Weighted Anderson clusters for a spin-1 Heisenberg strip with two sites, two hexagons and one octagon per cell

Each cell n ∈ ℤ has spins aₙ and bₙ of length 1 (ħ = 1), and

H = Σₙ [aₙ·bₙ + aₙ·bₙ₊₁ + bₙ·aₙ₊₂].

Bound the ground-state energy per cell, e, by sharing each coupling among its copies in a finite cluster, equally and then optimally.

Gaps and percentage ranges come from the printed, rounded bounds, and the ranges are rounded outwards (lower ends down, upper ends up).

If the translates of K add up to H, then e is at least K's lowest level. All bounds are verified and rounded outwards. On the consecutive sites a₁, b₁, a₂, b₂, a₃ (written a₁…a₃), equal shares give

K = (1/2) (a₁·b₁ + a₂·b₂) + a₁·b₂ + b₁·a₃.

The lowest sectors of K begin at −4.008 for total spin 0 (6 multiplets), −4.542 for 1 (15), −3.480 for 2 (15) and −1.935 for 3 (10). So e ≥ −4.542.

The lowest multiplet has ⟨a₁·b₁⟩ = −0.84 and ⟨a₂·b₂⟩ = −1.24. To first order, moving part of a positive coupling to a copy with a higher mean raises the level. Optimizing and rounding gives

K = 0.75 a₁·b₁ + 0.25 a₂·b₂ + a₁·b₂ + b₁·a₃.

The lowest sectors of K begin at −4.058 for total spin 0, −4.503 for 1, −3.719 for 2 and −2.268 for 3. So e ≥ −4.503. This cluster's −4.501 in the table below uses the shares before rounding.

Matrix-product states of bond dimension χ give e ≤ −3.315 (χ = 2), −3.525 (χ = 4), −3.643 (χ = 8), −3.668 (χ = 16), −3.680 (χ = 32) and −3.682 (χ = 48). For 6 of the 10 clusters tried, picked by their results, the table has the lower bound with equal shares, that level's total spin, and the bound with optimized shares. A gap is the distance to −3.682 as a fraction of |e| ≈ 3.682.

cluster | spins | states | equal shares | total spin | gap | optimized | gap | time
a₁…a₃ | 5 | 243 | −4.542 | 1 | 23% | −4.501 | 22% | 0.04 s
a₁…b₃ | 6 | 729 | −4.492 | 0 | 22% | −4.479 | 22% | 0.07 s
a₁…a₄ | 7 | 2187 | −4.145 | 1 | 13% | −3.986 | 8.3% | 0.2 s
a₁…b₄ | 8 | 6561 | −4.101 | 0 | 11% | −3.984 | 8.2% | 1 s
b₁…a₅ | 8 | 6561 | −4.076 | 0 | 11% | −3.947 | 7.2% | 0.4 s
a₁…a₅ | 9 | 19683 | −3.975 | 1 | 8.0% | −3.904 | 6.0% | 1 s

So −3.904 ≤ e ≤ −3.682. The lower bound comes from the row a₁…a₅, whose shares are listed below. On a₁…a₄ optimizing gains 0.159. With the rest kept equal, reweighting aₙ·bₙ alone recovers 12% of the unrounded gain; aₙ·bₙ₊₁ alone, 24%; bₙ·aₙ₊₂ alone, 2% (separate gains need not add up).

On a₁…a₅, the rounded shares below, listed from left to right, prove e ≥ −3.904. At the optimum, some state of the lowest level gives all copies of a term one mean. The means are uncertified.

term | copies' means at equal shares | new shares | common mean at the optimum | trial state
aₙ·bₙ | −1.41, −1.16, −0.95, −1.41 | 0.09, 0.24, 0.59, 0.08 | −1.226 | −1.245
aₙ·bₙ₊₁ | −1.33, −1.35, −1.37 | 0.21, 0.45, 0.34 | −1.315 | −1.226
bₙ·aₙ₊₂ | −1.37, −1.33, −1.47 | 0.38, 0.22, 0.4 | −1.363 | −1.212

The classical energy is −3, so fluctuations deepen it by 22.7 to 30.2%. Linear spin-wave theory gives −3.6521, above [−3.904, −3.682].

With coupling J on bₙ·aₙ₊₂, the cluster a₁…a₃ has these rounded best shares. The upper bounds use χ ≤ 16.

J | equal-share bound | shares of aₙ·bₙ | e ≥ | e ≤
0.25 | −3.259 | 0.6, 0.4 | −3.254 | −2.924
0.5 | −3.654 | 0.7, 0.3 | −3.641 | −3.129
1.5 | −5.487 | 0.75, 0.25 | −5.418 | −4.312
2 | −6.454 | 0.75, 0.25 | −6.361 | −5.030